# Turning a rounded numerical certificate into a proof: two empty orbitals and two lone pairs of BeF⁻ at 1.25 Å

BeF⁻, with its nuclei 1.25 Å apart along z. We keep 4 electrons in 4 localized RHF/cc-pVDZ orbitals, and freeze the other 10. Filled in the mean field: 1 = py(F), 2 = s(Be). Empty: 3 = px(Be), 4 = py(Be). Only the repulsion integrals that round to at least 20 millihartree in size are kept, and the mean field of the others is included in h.

H = Σ h_pq E_pq + ½ Σ (pq|rs) (E_pq E_rs − δ_qr E_ps), where E_pq = a†_p↑ a_q↑ + a†_p↓ a_q↓. It is defined by these rounded integrals, in millihartree, with h_pq = h_qp and (pq|rs) = (qp|rs) = (rs|pq). Any others are zero.
h11 = −1740, h22 = −811, h33 = −824, h44 = −803, h14 = 145
(11|11) = 830, (11|22) = 240, (11|33) = 343, (11|44) = 359, (22|22) = 321, (22|33) = 310, (22|44) = 310, (33|33) = 366, (33|44) = 330, (44|44) = 366
(14|14) = 52, (23|23) = 58, (24|24) = 58
(11|14) = −145

Proved bounds are rounded outwards, and the gaps between them come from the printed numbers. Means, estimates and other approximate numbers below are rounded one at a time, so a list of them can miss its exact total in the last digit, and one that shows as zero may just be small.

Let E be the lowest energy of 4 electrons with total spin 0. A numerical solver can find a sum of squares that nearly equals H − L, but its output is inexact, so it proves nothing as it stands. The aim is to repair it while giving up as little of L as possible. We keep very few digits here, so that the cost of each step shows.

## A trial state

H is small enough to diagonalize numerically, so we use the ground state and its energy to choose a short trial state, allowing up to nine configurations and 30 determinants in all. For an upper bound, mix these configurations, where |2200⟩ means a†_1↑ a†_1↓ a†_2↑ a†_2↓ acting on the vacuum, and so on:
φ1 = |2200⟩
φ2 = |2020⟩
φ3 = |2002⟩
φ4 = |0202⟩
The determinant |2200⟩ has the energy −2·1740 − 2·811 + 830 + 321 + 4·240 = −2991. By the Slater–Condon rules, the lower triangle of ⟨φi|H + 2991|φj⟩ is
φ1: 0
φ2: 58, 431
φ3: 58, 0, 433
φ4: 52, 0, 0, 1574
Take ψ = 100 φ1 − 13 φ2 − 13 φ3 − 3 φ4. Then ⟨ψ|H + 2991|ψ⟩ = −172618 and ⟨ψ|ψ⟩ = 10347, so E ≤ −2991 − 172618/10347 ≤ −3007.6.

## The solver's answer

Let e_pqrs = E_pq E_rs − δ_qr E_ps, n_p = E_pp and T_pq = E_pq + E_qp, with numbers in place of subscripts, as in e1123, let N count the electrons, and let S² be the square of their total spin. P_pp = a_p↓ a_p↑ and P_pq = a_q↓ a_p↑ + a_p↓ a_q↑ remove singlet pairs. R_pq = (√2 a_q↑ a_p↑, a_q↓ a_p↑ + a_q↑ a_p↓, √2 a_q↓ a_p↓) removes a triplet pair. S_pq = ½ a_p† σ a_q, with σ the Pauli matrices, is a spin vector. Products of vectors are summed over their components. We give the solver a small penalty, refined over three runs, that favours using fewer operators. The solver says that H − L ≈ Σ G_XY X†Y + Z, with L = −3008, where
Z = (N − 4)(−420 + 122 n1 + 172 n2 + 221 n3 + 109 n4 − T14) + 2 S²
vanishes on the states in question. G should be positive semidefinite, which would make the first part a sum of squares. It has these blocks, shown by their lower triangles.

Block 1:
P11: 1
P22: 2, 7
P44: 17, 57, 445

Block 2:
P11†: 595
P22†: 24, 1
P44†: 23, 1, 1
P14†: −140, −6, −5, 33

Block 3:
R14†: 111

Block 4:
n1: 0
E14: −3, 161
n2: 0, 2, 0
n3: 0, 1, 0, 0
E41: 0, 6, 0, 0, 0
n4: 0, 4, 0, 0, 0, 0

Block 5:
E12: 21
E21: −3, 0
E24: 1, 0, 0

Block 6:
E23: 98
E32: 13, 2

Block 7:
S11: 5
S14: 0, 1
S22: −9, −1, 20
S33: −2, 0, −1, 49
S41: 0, 0, 0, 0, 0
S44: 29, −2, −60, −2, −1, 197

Block 8:
S12: 114
S21: 14, 2
S24: −6, −1, 0
S42: 2, 0, 0, 0

Block 9:
S23: 163
S32: −21, 3

## What is wrong with it

First, the identity isn't exact. To find the error ε = H − L − Z − Σ G X†Y, put everything in normal order, using
P_pr†P_qs = e_pqrs + e_psrq, halved for each P with two equal indices
R_pr†R_qs = e_pqrs − e_psrq
E_qp†E_rs = e_pqrs + δ_qr E_ps
S_qp†S_rs = ¾ δ_qr E_ps − ¼ e_pqrs − ½ e_psrq
The adjoints of P and R give the same two-electron terms, along with one-electron terms and constants from their commutators. An operator and its adjoint have the same mean in a real state, so we count them together. For example, here are a few coefficients in H, less those in Z and in each block that has them:
e1111: 415 − 120.5 − 0.5 − 297.5 + 3.75 = 0.25
e1221: 2 − 21 − 9 + 29 = 1
e1441: 52 + 2 − 33 + 111 − 161 + 29.25 = 0.25
e2332: 58 + 2 − 100 − 1 + 41.5 = 0.5
e4444: 183 − 107.5 − 222.5 − 0.5 + 147.75 = 0.25
Altogether,
ε = −1 + 0.25 E11 + 3 E14 − 1.25 E22 + 0.5 E33 + 0.25 e1111 − 2 e1114 + 0.5 e1122 + e1212 + e1221 − 0.5 e1224 + e1242 − 1.5 e1422 + 0.25 e1441 − 0.5 e1444 + e2222 + 0.5 e2233 + 0.5 e2323 + 0.5 e2332 + 0.25 e3333 + 0.25 e4444

Second, an optimal G has eigenvalues at zero, and rounding pushes some of them below it. The blocks' lowest eigenvalues, rounded down and checked exactly, are −0.35, −0.5, 111, −0.41, −0.47, 0.27, −0.43, −0.42 and 0.28.

## The crudest repair

The mean of each E is at most 2 in size, and that of each e at most 4. Adding up the sizes of the coefficients gives ε ≥ −1 − 2·5 − 4·11.5 = −57. A block whose lowest eigenvalue is −η is at least −η Σ X†X, and each X†X is at most its largest eigenvalue:
block 1: Σ X†X ≤ 1 + 1 + 1 = 3
block 2: Σ X†X ≤ 1 + 1 + 1 + 2 = 5
block 4: Σ X†X ≤ 4 + 2 + 4 + 4 + 2 + 4 = 20
block 5: Σ X†X ≤ 2 + 2 + 2 = 6
block 7: Σ X†X ≤ 0.75 + 1.5 + 0.75 + 0.75 + 1.5 + 0.75 = 6
block 8: Σ X†X ≤ 1.5 + 1.5 + 1.5 + 1.5 = 6
So E ≥ −3008 − 57 − 3·0.35 − 5·0.5 − 20·0.41 − 6·0.47 − 6·0.43 − 6·0.42 = −3084.67.

## Using the number of pairs

That allows every term of ε to be as bad as the limits of 2 and 4 permit, all at once, although its mean in ψ is only about −0.6. A better way is to treat ε like a Hamiltonian. For a fixed number of particles it is a constant plus a sum over pairs, with its one-particle part shared among each particle's partners. So it is at least that constant, plus the number of singlet pairs times the lowest singlet eigenvalue of that two-particle matrix, and the same for triplets. Here the electrons form 3 singlet and 3 triplet pairs, and the 4 holes 3 and 3. With the eigenvalues rounded down,
by electrons, ε ≥ −1 − 3·0.98 − 3·0.84 = −6.46
by holes, ε ≥ 2 − 3·1.48 − 3·1.13 = −5.83

The same method applies to the sum of the terms −η Σ X†X, whose mean in ψ is about −6.6. By electrons, it is at least −2.5 − 3·2.01 − 3·0.69 = −10.6. By holes, it is at least −7.61 − 3·1.24 + 3·0.19 = −10.76. So E ≥ −3008 − 5.83 − 10.6 = −3024.43.

## Letting the pair blocks absorb the errors

An error only matters in the directions where G is nearly zero. Elsewhere G can absorb it for nothing. The blocks of P and R are themselves a two-particle matrix for electrons, and those of their adjoints are one for holes. So add ε, and the terms −η Σ X†X of all the other blocks, to one of these before taking its lowest eigenvalues.
With block 1, by electrons, the sum is at least −3.5 − 3·2.56 − 3·0.96 = −14.06.
With blocks 2 and 3, by holes, the sum is at least −5.61 − 3·1.25 − 3·0.72 = −11.52.
So E ≥ −3008 − 11.52 = −3019.52.
We try the remaining repairs only by holes.

## Raising only the cheap diagonal entries

Adding η to every diagonal entry of a block costs η times the mean of Σ X†X. It may be cheaper to raise only the entries that its negative directions need, and among those to prefer an X†X with a small mean in ψ.
In block 1 the means are about 1.00, 0.97 and 0.02. Adding 0.4 for P22 makes it positive.
In block 4 the means are about 4.00, 0.00, 3.87, 0.07, 1.97 and 0.07. Adding 0.2 for n1, 0.2 for n2, 0.3 for n3, 0.6 for E41 and 1.2 for n4 makes it positive.
In block 5 the means are about 0.00, 0.07 and 0.03. Adding 0.6 for E21 and 0.3 for E24 makes it positive.
In block 7 the means are about 0.00, 0.00, 0.00, 0.00, 1.47 and 0.00. Adding 0.9 for S14, 0.8 for S22 and 0.2 for S41 makes it positive.
In block 8 the means are about 0.00, 0.05, 0.02 and 1.45. Adding 0.4 for S21, 0.5 for S24 and 0.2 for S42 makes it positive.
With these in place of the terms in η, the sum by holes is at least −6 − 3·0.77 − 3·1.01 = −11.34. So E ≥ −3008 − 11.34 = −3019.34.

## Writing out the squares instead

Another way to make a block positive is to write it as explicit squares. Complete the square on its largest diagonal entry, round the coefficients, and repeat until only rounding errors are left. Squares are positive however they are rounded, and what is left of the block joins ε.
block 1: 445|P44 + 0.04 P11 + 0.13 P22|²
block 4: 161|E14 − 0.02 n1 + 0.01 n2 + 0.01 n3 + 0.04 E41 + 0.02 n4|²
block 5: 21|E12 − 0.14 E21 + 0.05 E24|²
block 7: 197|S44 + 0.15 S11 − 0.01 S14 − 0.3 S22 − 0.01 S33 − 0.01 S41|² + 49|S33 − 0.03 S11 − 0.03 S22|² + 2.23|S22 − 0.08 S11 − 0.71 S14 − 0.27 S41|²
block 8: 114|S12 + 0.12 S21 − 0.05 S24 + 0.02 S42|²
With no terms in η, the sum by holes is then at least 1.5099 − 3·1.01 − 3·1.26 = −5.3001. So E ≥ −3008 − 5.3001 = −3013.3001.

## What each repair costs

| repair | loss from L, in millihartree |
| --- | --- |
| adding up the sizes | 76.7 |
| counting pairs | 16.4 |
| absorbing the errors | 11.5 |
| raising only the cheap entries | 11.3 |
| writing out the squares | 5.30 |

## Result

So, rounding outwards, −3013.4 ≤ E ≤ −3007.6 is proved for this Hamiltonian. The window is 5.8 millihartree wide. Diagonalizing in floating point gives E ≈ −3007.8, which isn't part of the proof.

# The same method for two empty orbitals and two lone pairs of BeF⁻ at 2.00 Å

BeF⁻, with its nuclei 2.00 Å apart along z. We keep 4 electrons in 4 localized RHF/cc-pVDZ orbitals, and freeze the other 10. Filled in the mean field: 1 = py(F), 2 = s(Be). Empty: 3 = px(Be), 4 = py(Be). Only the repulsion integrals that round to at least 20 millihartree in size are kept, and the mean field of the others is included in h.

H = Σ h_pq E_pq + ½ Σ (pq|rs) (E_pq E_rs − δ_qr E_ps), where E_pq = a†_p↑ a_q↑ + a†_p↓ a_q↓. It is defined by these rounded integrals, in millihartree, with h_pq = h_qp and (pq|rs) = (qp|rs) = (rs|pq). Any others are zero.
h11 = −1512, h22 = −790, h33 = −733, h44 = −744, h14 = 93
(11|11) = 842, (11|22) = 196, (11|33) = 243, (11|44) = 248, (22|22) = 334, (22|33) = 323, (22|44) = 323, (33|33) = 364, (33|44) = 326, (44|44) = 364
(23|23) = 65, (24|24) = 65
(11|14) = −93

Let E be the lowest energy of 4 electrons with total spin 0.

## A trial state

H is small enough to diagonalize numerically, so we use the ground state and its energy to choose a short trial state, allowing up to nine configurations and 30 determinants in all. For an upper bound, mix these configurations, where |2200⟩ means a†_1↑ a†_1↓ a†_2↑ a†_2↓ acting on the vacuum, and so on:
φ1 = |2200⟩
φ2 = |2002⟩
φ3 = |2020⟩
The determinant |2200⟩ has the energy −2·1512 − 2·790 + 842 + 334 + 4·196 = −2644. By the Slater–Condon rules, the lower triangle of ⟨φi|H + 2644|φj⟩ is
φ1: 0
φ2: 65, 330
φ3: 65, 0, 332
Take ψ = 50 φ1 − 9 φ2 − 9 φ3. Then ⟨ψ|H + 2644|ψ⟩ = −63378 and ⟨ψ|ψ⟩ = 2662, so E ≤ −2644 − 63378/2662 ≤ −2667.8.

## The solver's answer

The solver says that H − L ≈ Σ G_XY X†Y + Z, with L = −2667.8, where
Z = (N − 4)(−524 + 180 n1 + 126 n2 + 142 n3 + 104 n4)
vanishes on the states in question. G should be positive semidefinite, which would make the first part a sum of squares. It has these blocks, shown by their lower triangles.

Block 1:
P22: 3
P44: 14, 76

Block 2:
R23: 23

Block 3:
R24: 35

Block 4:
P11†: 401
P14†: −92, 21

Block 5:
R14†: 21

Block 6:
n1: 40
n2: −40, 40
n3: −40, 40, 40
n4: −40, 40, 40, 40

Block 7:
E12: 15

Block 8:
E23: 108
E32: 20, 4

Block 9:
E24: 107
E42: 20, 4

Block 10:
S12: 60

Block 11:
S23: 93
S32: −17, 3

Block 12:
S24: 42
S42: −8, 1

## What is wrong with it

First, the identity isn't exact.
For example, here are a few coefficients in H, less those in Z and in each block that has them:
e1111: 421 − 180 − 200.5 − 40 = 0.5
e1144: 248 − 284 − 21 − 21 + 80 = 2
e2244: 323 − 230 − 35 − 80 + 21.5 = −0.5
e2424: 65 − 14 − 40 − 12 = −1
e2442: 65 + 35 − 111 + 10.75 = −0.25
Altogether,
ε = 2.8 − 3 E11 + 2 E14 + E22 − 0.75 E33 − 2.5 E44 + 0.5 e1111 − 2 e1114 + e1133 + 2 e1144 − 0.5 e2222 − 0.5 e2244 − 0.5 e2323 − e2424 − 0.25 e2442

Second, an optimal G has eigenvalues at zero, and rounding pushes some of them below it. The blocks' lowest eigenvalues, rounded down and checked exactly, are 0.4, 23, 35, −0.11, 21, 0, 15, 0.28, 0.25, 60, −0.11 and −0.51.

## The crudest repair

Adding up the sizes of the coefficients gives ε ≥ 2.8 − 2·9.25 − 4·8.25 = −48.7. A block whose lowest eigenvalue is −η is at least −η Σ X†X, and each X†X is at most its largest eigenvalue:
block 4: Σ X†X ≤ 1 + 2 = 3
block 11: Σ X†X ≤ 1.5 + 1.5 = 3
block 12: Σ X†X ≤ 1.5 + 1.5 = 3
So E ≥ −2667.8 − 48.7 − 3·0.11 − 3·0.11 − 3·0.51 = −2718.69.

## Using the number of pairs

That allows every term of ε to be as bad as the limits of 2 and 4 permit, all at once, although its mean in ψ is only about −0.6. A better way is to treat ε like a Hamiltonian. Here the electrons form 3 singlet and 3 triplet pairs, and the 4 holes 3 and 3. With the eigenvalues rounded down,
by electrons, ε ≥ 2.8 − 3·2.33 − 3·1.21 = −7.82
by holes, ε ≥ 2.8 − 3·2.39 − 3·1.09 = −7.64

The same method applies to the sum of the terms −η Σ X†X, whose mean in ψ is about −0.9. By electrons, it is at least −0.33 − 3·0.31 − 3·0.13 = −1.65. By holes, it is at least −3·0.35 − 3·0.16 = −1.53. So E ≥ −2667.8 − 7.64 − 1.53 = −2676.97.

## Letting the pair blocks absorb the errors

The blocks of P and R are themselves a two-particle matrix for electrons, and those of their adjoints are one for holes. So add ε, and the terms −η Σ X†X of all the other blocks, to one of these before taking its lowest eigenvalues.
With blocks 1, 2 and 3, by electrons, the sum is at least 2.47 − 3·1.57 − 3·1.31 = −6.17.
With blocks 4 and 5, by holes, the sum is at least 2.8 − 3·1.92 − 3·1.24 = −6.68.
So E ≥ −2667.8 − 6.17 = −2673.97.
We try the remaining repairs only by electrons.

## Raising only the cheap diagonal entries

In block 4 the means are about 0.00 and 0.00. Adding 0.2 for P14† makes it positive.
In block 11 the means are about 0.05 and 1.41. Adding 0.2 for S32 makes it positive.
In block 12 the means are about 0.05 and 1.41. Adding 0.6 for S42 makes it positive.
With these in place of the terms in η, the sum by electrons is at least 2.4 − 3·1.51 − 3·1.14 = −5.55. So E ≥ −2667.8 − 5.55 = −2673.35.

## Writing out the squares instead

block 4: 401|P11† − 0.23 P14†|²
block 11: 93|S23 − 0.18 S32|²
block 12: 42|S24 − 0.19 S42|²
With no terms in η, the sum by electrons is then at least 2.3742 − 3·1.31 − 3·1.09 = −4.8258. So E ≥ −2667.8 − 4.8258 = −2672.6258.

## What each repair costs

| repair | loss from L, in millihartree |
| --- | --- |
| adding up the sizes | 50.9 |
| counting pairs | 9.17 |
| absorbing the errors | 6.17 |
| raising only the cheap entries | 5.55 |
| writing out the squares | 4.83 |

## Result

So, rounding outwards, −2672.7 ≤ E ≤ −2667.8 is proved for this Hamiltonian. The window is 4.9 millihartree wide. Diagonalizing in floating point gives E ≈ −2667.8, which isn't part of the proof.

# The same method for two empty orbitals and two lone pairs of BeF⁻ at 2.90 Å

BeF⁻, with its nuclei 2.90 Å apart along z. We keep 4 electrons in 4 localized RHF/cc-pVDZ orbitals, and freeze the other 10. Filled in the mean field: 1 = py(F), 2 = s(Be). Empty: 3 = px(Be), 4 = py(Be). Only the repulsion integrals that round to at least 20 millihartree in size are kept, and the mean field of the others is included in h.

H = Σ h_pq E_pq + ½ Σ (pq|rs) (E_pq E_rs − δ_qr E_ps), where E_pq = a†_p↑ a_q↑ + a†_p↓ a_q↓. It is defined by these rounded integrals, in millihartree, with h_pq = h_qp and (pq|rs) = (qp|rs) = (rs|pq). Any others are zero.
h11 = −1345, h22 = −788, h33 = −674, h44 = −677, h14 = 47
(11|11) = 852, (11|22) = 160, (11|33) = 173, (11|44) = 175, (22|22) = 340, (22|33) = 335, (22|44) = 335, (33|33) = 365, (33|44) = 326, (44|44) = 365
(23|23) = 71, (24|24) = 71
(11|14) = −47

Let E be the lowest energy of 4 electrons with total spin 0.

## A trial state

H is small enough to diagonalize numerically, so we use the ground state and its energy to choose a short trial state, allowing up to nine configurations and 30 determinants in all. For an upper bound, mix these configurations, where |2200⟩ means a†_1↑ a†_1↓ a†_2↑ a†_2↓ acting on the vacuum, and so on:
φ1 = |2200⟩
φ2 = |2020⟩
φ3 = |2002⟩
The determinant |2200⟩ has the energy −2·1345 − 2·788 + 852 + 340 + 4·160 = −2434. By the Slater–Condon rules, the lower triangle of ⟨φi|H + 2434|φj⟩ is
φ1: 0
φ2: 71, 305
φ3: 71, 0, 307
Take ψ = 10 φ1 − 2 φ2 − 2 φ3. Then ⟨ψ|H + 2434|ψ⟩ = −3232 and ⟨ψ|ψ⟩ = 108, so E ≤ −2434 − 3232/108 ≤ −2463.9.

## The solver's answer

The solver says that H − L ≈ Σ G_XY X†Y + Z, with L = −2464, where
Z = (N − 4)(−461 + 112 n1 + 128 n2 + 131 n3 + 125 n4) − 3 S²
vanishes on the states in question. G should be positive semidefinite, which would make the first part a sum of squares. It has these blocks, shown by their lower triangles.

Block 1:
P22: 3
P33: 7, 23
P44: 10, 9, 36

Block 2:
R23: 29

Block 3:
R24: 32

Block 4:
P11†: 549
P14†: −47, 4

Block 5:
R13†: 3

Block 6:
R14†: 7

Block 7:
n1: 38
n2: −38, 38
n3: −37, 37, 37
n4: −37, 37, 37, 37

Block 8:
E23: 108
E32: 23, 5

Block 9:
E24: 108
E42: 23, 5

Block 10:
S12: 13

Block 11:
S23: 58
S32: −12, 3

Block 12:
S24: 50
S42: −11, 2

Block 13:
S34: 6
S43: 6, 6

## What is wrong with it

First, the identity isn't exact.
For example, here are a few coefficients in H, less those in Z and in each block that has them:
e1144: 175 − 238.5 − 4 − 7 + 74 = −0.5
e2233: 335 − 260.5 − 29 − 74 + 30.5 = 2
e2244: 335 − 254.5 − 32 − 74 + 26 = 0.5
e2332: 71 − 3 + 29 − 113 + 15.25 = −0.75
e2424: 71 − 10 − 46 − 16.5 = −1.5
Altogether,
ε = 3 − 0.75 E11 − 2.25 E22 − 1.75 E33 − 0.75 E44 − 0.75 e1111 + e1122 − 0.5 e1133 − 0.5 e1144 + 0.25 e1221 + 0.25 e2222 + 2 e2233 + 0.5 e2244 − 0.75 e2332 − 1.5 e2424 + 0.75 e3333 + 0.5 e3344 + 0.25 e4444

Second, an optimal G has eigenvalues at zero, and rounding pushes some of them below it. The blocks' lowest eigenvalues, rounded down and checked exactly, are −0.69, 29, 32, −0.03, 3, 7, 0, 0.09, 0.09, 13, 0.49, −0.41 and 0.

## The crudest repair

Adding up the sizes of the coefficients gives ε ≥ 3 − 2·5.5 − 4·9.5 = −46. A block whose lowest eigenvalue is −η is at least −η Σ X†X, and each X†X is at most its largest eigenvalue:
block 1: Σ X†X ≤ 1 + 1 + 1 = 3
block 4: Σ X†X ≤ 1 + 2 = 3
block 12: Σ X†X ≤ 1.5 + 1.5 = 3
So E ≥ −2464 − 46 − 3·0.69 − 3·0.03 − 3·0.41 = −2513.39.

## Using the number of pairs

That allows every term of ε to be as bad as the limits of 2 and 4 permit, all at once, although its mean in ψ is only about −0.2. A better way is to treat ε like a Hamiltonian. Here the electrons form 3 singlet and 3 triplet pairs, and the 4 holes 3 and 3. With the eigenvalues rounded down,
by electrons, ε ≥ 3 − 3·2.09 − 3·1.34 = −7.29
by holes, ε ≥ 6 − 3·3.91 − 3·1.67 = −10.74

The same method applies to the sum of the terms −η Σ X†X, whose mean in ψ is about −1.3. By electrons, it is at least −0.09 − 3·0.9 − 3·0.11 = −3.12. By holes, it is at least −2.07 − 3·0.44 + 3·0.12 = −3.03. So E ≥ −2464 − 7.29 − 3.03 = −2474.32.

## Letting the pair blocks absorb the errors

The blocks of P and R are themselves a two-particle matrix for electrons, and those of their adjoints are one for holes. So add ε, and the terms −η Σ X†X of all the other blocks, to one of these before taking its lowest eigenvalues.
With blocks 1, 2 and 3, by electrons, the sum is at least 2.91 − 3·1.99 − 3·1.32 = −7.02.
With blocks 4, 5 and 6, by holes, the sum is at least 3.93 − 3·4.35 − 3·1.21 = −12.75.
So E ≥ −2464 − 7.02 = −2471.02.
We try the remaining repairs only by electrons.

## Raising only the cheap diagonal entries

In block 4 the means are about 0.00 and 0.00. Adding 0.1 for P14† makes it positive.
In block 12 the means are about 0.06 and 1.39. Adding 0.5 for S42 makes it positive.
With these in place of the terms in η, the sum by electrons is at least 2.8 − 3·1.94 − 3·1.3 = −6.92. So E ≥ −2464 − 6.92 = −2470.92.

## Writing out the squares instead

block 4: 549|P11† − 0.09 P14†|²
block 12: 50|S24 − 0.22 S42|²
With no terms in η, the sum by electrons is then at least 2.1062 − 3·3.95 − 3·1.64 = −14.6638. So E ≥ −2464 − 14.6638 = −2478.6638.

## What each repair costs

| repair | loss from L, in millihartree |
| --- | --- |
| adding up the sizes | 49.4 |
| counting pairs | 10.3 |
| absorbing the errors | 7.02 |
| raising only the cheap entries | 6.92 |
| writing out the squares | 14.7 |

## Result

So, rounding outwards, −2471.0 ≤ E ≤ −2463.9 is proved for this Hamiltonian. The window is 7.1 millihartree wide. Diagonalizing in floating point gives E ≈ −2464.0, which isn't part of the proof.